Moments of a positive wave function for a sextic potential in three dimensions

(a) A particle in three dimensions has H = −∇² + V with V = r⁶/4 − 2r⁴ − 2r² (ħ²/2m = 1). E₀ is its lowest energy. Enclose E₀ by the method of Handy and Bessis, with no trial state.
(b) As in (a), with V = r⁶ − 4r⁴ − 2r².

Bounds are rounded outwards (lower ones down, upper ones up). Gaps and percentages come from the rounded numbers as printed.

(a) The ground state has no node, so work among radial states. Here ∇²ψ = ψ″ + 2ψ′/r, with weight r².

The lowest eigenfunction ψ is positive, so μₙ = (r²ⁿ e^(r² − r⁴/8), ψ) are moments of a positive measure; set μ₀ = 1. Moving H onto the test function gives Eμₙ = (H(r²ⁿ e^(r² − r⁴/8)), ψ), which fixes each next moment.

Eμ₀ = −6μ₀ − 7μ₁/2 gives μ₁ = (−2E − 12)/7. Now μ₁ ≥ 0, that is E ≤ −6.

Eμ₁ = −6μ₀ − 14μ₁ − 3μ₂/2 gives μ₂ = (4E² + 80E + 252)/21. By Cauchy–Schwarz, μ₀μ₂ − μ₁² ≥ 0, that is 4E² + 104E + 333 ≥ 0. Its real zeros are near −22.2601 and −3.74. It is negative on [−22.26, −6], so E₀ < −22.26.

Eμ₂ = −20μ₁ − 22μ₂ + μ₃/2 gives μ₃ = (8E³ + 336E² + 3784E + 9648)/21. By Cauchy–Schwarz, μ₁μ₃ − μ₂² ≥ 0, that is −4E⁴ − 184E³ − 2701E² − 14652E − 25677 ≥ 0. Its real zeros are near −23.14647, −13.6, −5.65 and −3.61. It is negative for E ≤ −23.147, so E₀ > −23.147.

Eμ₃ = −42μ₂ − 30μ₃ + 5μ₄/2 gives μ₄ = (16E⁴ + 1152E³ + 28064E² + 253056E + 600048)/105. By Cauchy–Schwarz, μ₂μ₄ − μ₃² ≥ 0, that is −4E⁶ − 328E⁵ − 10293E⁴ − 155288E³ − 1160840E² − 3957912E − 4909491 ≥ 0. Its real zeros are near −26.4, −22.99857, −13.6, −12.0, −3.62 and −3.43. It is negative on [−22.998, −22.26], so E₀ < −22.998.

So −23.147 ≤ E₀ ≤ −22.998, a gap of 2.1% of the zero-point energy (7.04). Numerically (uncertified) E₀ ≈ −23.0643. On the same scale the lower bound misses it by 1.2%, and the upper bounds −6.000, −22.260 and −22.998 by 242%, 11% and 0.94%.

(b) The lowest eigenfunction ψ is positive, so μₙ = (r²ⁿ e^(r² − r⁴/4), ψ) are moments of a positive measure; set μ₀ = 1. Moving H onto the test function gives Eμₙ = (H(r²ⁿ e^(r² − r⁴/4)), ψ), which fixes each next moment.

Eμ₀ = −6μ₀ − μ₁ gives μ₁ = −E − 6. Now μ₁ ≥ 0, that is E ≤ −6.

Eμ₁ = −6μ₀ − 14μ₁ + 3μ₂ gives μ₂ = (−E² − 20E − 78)/3. By Cauchy–Schwarz, μ₀μ₂ − μ₁² ≥ 0, that is −2E² − 28E − 93 ≥ 0. Its real zeros are near −8.5811 and −5.42. It is negative for E ≤ −8.59, so E₀ > −8.59.

Eμ₂ = −20μ₁ − 22μ₂ + 7μ₃ gives μ₃ = (−E³ − 42E² − 578E − 2076)/21. By Cauchy–Schwarz, μ₁μ₃ − μ₂² ≥ 0, that is −2E⁴ − 68E³ − 701E² − 2604E − 2610 ≥ 0. Its real zeros are near −18.9, −8.0505, −5.46 and −1.57. It is negative on [−8.05, −6], so E₀ < −8.05.

So −8.59 ≤ E₀ ≤ −8.05, a gap of 8.1% of the zero-point energy (6.68). Numerically (uncertified) E₀ ≈ −8.373. On the same scale the lower bound misses it by 3.2%, and the upper bounds −6.00 and −8.05 by 36% and 4.8%.